Contact forces on a line: energy bounds for ABC with masses 6 : 1 : 1

Particles on a continuous line, at zero total momentum, have H = Σpᵢ²/2mᵢ − Σgᵢⱼ δ(xᵢ − xⱼ), with ħ = 1, masses m_A = 6, m_B = 1 and m_C = 1, and couplings g_AC = 1, g_BC = 2 and g_AB = 1, 2 or 5. Bound the bottom E of the spectrum of ABC, and test its stability.

Bounds given as decimals are rounded outwards (lower ones down, upper ones up), and decimal values of ε down. Percentages come from the printed numbers.

Pairs. If the kinetic energy is shared out as Σaᵢⱼpᵢⱼ², with pᵢⱼ conjugate to xᵢ − xⱼ, each attractive pair contributes at least −g²/4a. With μ the reduced mass, the naive a = 1/(4μ) drops the pairs' overall motion, and Hall and Post's a = (mᵢ + mⱼ)/(2μΣm) does not. Their optimized version also mixes spectators' momenta into each pᵢⱼ (particles are numbered alphabetically). Percentages are gaps to the best upper bound, relative to its size.
For g_AB = 1, the attractive pairs AB, AC and BC get a = (7/24, 7/24, 1/2) and E ≥ −6/7 − 6/7 − 2 = −26/7 (50%), or a = (49/96, 49/96, 1/4) and E ≥ −24/49 − 24/49 − 4 = −244/49 (101%). With p₁₂ = (p₁ − p₂)/2 + (1/10)p₃, p₁₃ = (p₁ − p₃)/2 + (1/10)p₂ and p₂₃ = (p₂ − p₃)/2, the shares can be a = (0.3401, 0.3401, 0.7551), rounded down, and E ≥ −2.795 (13%).
For g_AB = 2, the attractive pairs AB, AC and BC get a = (7/24, 7/24, 1/2) and E ≥ −24/7 − 6/7 − 2 = −44/7 (53%), or a = (49/96, 49/96, 1/4) and E ≥ −96/49 − 24/49 − 4 = −316/49 (57%). With p₁₂ = (p₁ − p₂)/2 + (3/19)p₃, p₁₃ = (p₁ − p₃)/2 + (7/27)p₂ and p₂₃ = (p₂ − p₃)/2 + (4/33)p₁, the shares can be a = (0.4764, 0.2845, 0.6297), rounded down, and E ≥ −4.566 (11%).
For g_AB = 5, the attractive pairs AB, AC and BC get a = (7/24, 7/24, 1/2) and E ≥ −150/7 − 6/7 − 2 = −170/7 (78%), or a = (49/96, 49/96, 1/4) and E ≥ −600/49 − 24/49 − 4 = −820/49 (23%). With p₁₂ = (p₁ − p₂)/2 + (1/4)p₃, p₁₃ = (p₁ − p₃)/2 + (7/16)p₂ and p₂₃ = (p₂ − p₃)/2 + (1/3)p₁, the shares can be a = (0.5684, 0.1934, 0.5102), rounded down, and E ≥ −14.25 (4.5%).

Orderings. Cut space into the orderings of the particles, and split each contact's g into shares y and y′ for the two orderings that meet there. In one ordering, give the particles numbers u that step up by y from left to right. Completing the squares |∂ᵢΨ + 2mᵢuᵢΨ|², with Σmu shifted to 0, absorbs those shares and leaves the energy ε = −2[Σmu² − (Σmu)²/Σm], so E ≥ min ε. One choice is y = g/2. Another is Barta's, 2mᵢuᵢ = −∂ᵢ ln ψ for ψ = exp(−Σκᵢⱼ|xᵢ − xⱼ|) with κ = μg, and then ε is ψ's local energy. Mirror images are counted together.
For g_AB = 1, κ = 6/7 (AB), 6/7 (AC) and 1 (BC).
ordering | ε for y = g/2 | 2mu from ψ | its ε
ABC | −4 | −12/7, −1/7, 13/7 | −97/49
ACB | −4 | −12/7, −1/7, 13/7 | −97/49
BAC | −1 | −13/7, 0, 13/7 | −169/49
Halving is limited by ABC, where u = (0, 1/2, 3/2) and E ≥ −2[5/2 − 2²/8] = −4 (61%). Barta's choice is limited by BAC, and gives E ≥ −169/49 (39%).
For g_AB = 2, κ = 12/7 (AB), 6/7 (AC) and 1 (BC).
ordering | ε for y = g/2 | 2mu from ψ | its ε
ABC | −31/4 | −18/7, 5/7, 13/7 | −124/49
ACB | −4 | −18/7, −1/7, 19/7 | −208/49
BAC | −39/16 | −19/7, 6/7, 13/7 | −268/49
Halving is limited by ABC, where u = (0, 1, 2) and E ≥ −2[5 − 3²/8] = −31/4 (89%). Barta's choice is limited by BAC, and gives E ≥ −268/49 (33%).
For g_AB = 5, κ = 30/7 (AB), 6/7 (AC) and 1 (BC).
ordering | ε for y = g/2 | 2mu from ψ | its ε
ABC | −28 | −36/7, 23/7, 13/7 | −457/49
ACB | −4 | −36/7, −1/7, 37/7 | −793/49
BAC | −12 | −37/7, 24/7, 13/7 | −817/49
Halving is limited by ABC, where u = (0, 5/2, 7/2) and E ≥ −2[37/2 − 6²/8] = −28 (105%). Barta's choice is limited by BAC, and gives E ≥ −817/49 (22%).

Best shares. Maximizing min ε, with y + y′ ≥ g at each contact, is a convex problem, whose solution is rounded here. The last column compares its multipliers with the orderings' probabilities in the best one-term trial state, each rounded so that they add up to 1. For g_AB = 1:
ordering | y | ε | probability
ABC | 0.21, 1 | −2.513 | 0.299 / 0.327
ACB | 0.21, 1 | −2.513 | 0.299 / 0.327
BAC | 0.79, 0.79 | −2.497 | 0.402 / 0.346
So E ≥ −2.513, and with six decimals in y, E ≥ −2.506 (0.93%, 0.06 s).
For g_AB = 2:
ordering | y | ε | probability
ABC | 0.772, 0.675 | −4.149 | 0.303 / 0.356
ACB | 0.23, 1.325 | −4.146 | 0.266 / 0.260
BAC | 1.228, 0.77 | −4.150 | 0.431 / 0.384
So E ≥ −4.150, and with six decimals in y, E ≥ −4.149 (1.1%, 0.02 s).
For g_AB = 5:
ordering | y | ε | probability
ABC | 2.39, −0.54 | −13.78 | 0.347 / 0.394
ACB | 0.29, 2.54 | −13.76 | 0.188 / 0.165
BAC | 2.61, 0.71 | −13.73 | 0.465 / 0.441
So E ≥ −13.78, and with six decimals in y, E ≥ −13.75 (0.88%, 0.02 s).

Upper bounds. The state exp(−Σ c × gap between neighbours) is continuous if each rate c depends only on the two groups that the gap separates, and an ordering then has weight Π1/c, as does its mirror image.
For g_AB = 1, ψ has c = 12/7 (A|BC), 13/7 (B|AC) and 13/7 (C|AB), and the weighted mean of its ε gives E ≤ −2.443. Rates (1.9, 1.8, 1.8) give −2.463, and a sum of six such terms gives −2.483 (1.1 s).
For g_AB = 2, ψ has c = 18/7 (A|BC), 19/7 (B|AC) and 13/7 (C|AB), and the weighted mean of its ε gives E ≤ −4.034. Rates (2.8, 2.6, 1.9) give −4.074, and a sum of six such terms gives −4.103 (0.6 s).
For g_AB = 5, ψ has c = 36/7 (A|BC), 37/7 (B|AC) and 13/7 (C|AB), and the weighted mean of its ε gives E ≤ −13.43. Rates (5.6, 5, 2.1) give −13.57, and a sum of six such terms gives −13.63 (0.5 s).

Result. The same method bounds the fragments, whose energies are the break-up thresholds. For g_AB = 1, −2.506 ≤ E ≤ −2.483. The thresholds obey E(BC) ≥ −1, E(AB) ≥ −3/7 and E(AC) ≥ −3/7, so ABC is stable by at least 1.4. For g_AB = 2, −4.149 ≤ E ≤ −4.103. The thresholds obey E(AB) ≥ −12/7, E(BC) ≥ −1 and E(AC) ≥ −3/7, so ABC is stable by at least 2.3. For g_AB = 5, −13.75 ≤ E ≤ −13.63. The thresholds obey E(AB) ≥ −75/7, E(BC) ≥ −1 and E(AC) ≥ −3/7, so ABC is stable by at least 2.9.